Inner projections for two particles on a sphere, with softened dipolar repulsion

Two spin-½ fermions on the surface of a sphere in ℝ³ have H = −½(∇₁² + ∇₂²) + V, with V = 50/(1 + r³) along the chord r, for unit radius. E is the lowest level of symmetry ¹D°, whose states are functions of r times (x₁y₂ − x₂y₁)(z₁ − z₂) + (x₁z₂ − x₂z₁)(y₁ − y₂).

Bounds are rounded outwards (lower ones down, upper ones up). Gaps come from the printed numbers.

Write the state as f(r) times the free state with orbital momenta 1 and 2. On f, H = 4 + K + V, and means ⟨…⟩ have the weight r⁵(4 − r²) on [0, 2]. Here Krᵏ = ¼k(k + 8) rᵏ − k(k + 4) rᵏ⁻², so Kr² = −12 + 5r² and Kr³ = −21r + (33/4)r³. Its levels are 0, 5, 12, 21, … ⟨Krᵏ⟩ = 0 and ⟨r⟩ = 32/21 give ⟨r²⟩ = 12/5, ⟨r³⟩ = 128/33, ⟨r⁴⟩ = 32/5, ⟨r⁵⟩ = 1536/143, ⟨r⁶⟩ = 128/7, ⟨r⁷⟩ = 2048/65, ⟨r⁸⟩ = 384/7 and ⟨r⁹⟩ = 8192/85.

Schwarz's inequality gives V ≥ |g⟩⟨g|/⟨g²/V⟩ for any g. Choosing g = (K − ε)f makes this weaker repulsion solvable: it lifts as many of K's levels above ε as the quadratic form G = ⟨fg⟩ + ⟨g²/V⟩ has negative directions. Try f = 1, with Kf = 0 and 1/V = (1 + r³)/50:
⟨(1 + r³)f²⟩ = ⟨1 + r³⟩ = 1 + 128/33 = 161/33.
So G = (161/1650)ε² − ε, negative from 0 to 10.248. K's next level is 5, so this proves only E − 4 ≥ 5.

At ε = 9.382, two levels must be lifted:
f = 1 − 0.19r² − 0.094r³
g = −7.102 + 1.974r + 0.83258r² + 0.106408r³
⟨fg⟩ ≈ −0.7506
⟨g²/V⟩ ≈ 0.2837;
f = 1 − 3.1r² + 3.2r³
g = 27.818 − 67.2r + 13.5842r² − 3.6224r³
⟨fg⟩ ≈ ⟨27.818 − 67.2r − 72.6516r² + 293.7152r³ − 257.151r⁴ + 54.69888r⁵ − 11.59168r⁶⟩ ≈ −379.881
⟨g²/V⟩ ≈ ⟨15.47682 − 74.77478r + 105.4322r² − 25.06822r³ − 61.34716r⁴ + 103.4639r⁵ − 40.28261r⁶ + 13.42762r⁷ − 1.968296r⁸ + 0.2624356r⁹⟩ ≈ 379.843.
G ≈ [[−0.4669, −0.00675], [−0.00675, −0.038]] is negative definite, so E − 4 ≥ 9.382. Bazley's projection on 1, 2, 4 and 8 of K's eigenfunctions gives 5.000, 9.357, 9.383829 and 9.383841425.

Building f from the first n of 1, r², r³, …, with Rayleigh–Ritz in the same, encloses E − 4. Gaps are relative to V's shift of this level, about 9.38.
n | lower | upper | gap | time
2 | 9.35 | 9.53 | 1.9% | 10 ms
3 | 9.3828 | 9.3854 | 0.028% | 10 ms
4 | 9.383815 | 9.383861 | 0.00049% | 10 ms
6 | 9.38384121 | 9.38384151 | 3.2×10⁻⁶% | 20 ms
8 | 9.3838414259 | 9.3838414274 | 1.6×10⁻⁸% | 30 ms
So 13.3838414259 ≤ E ≤ 13.3838414274.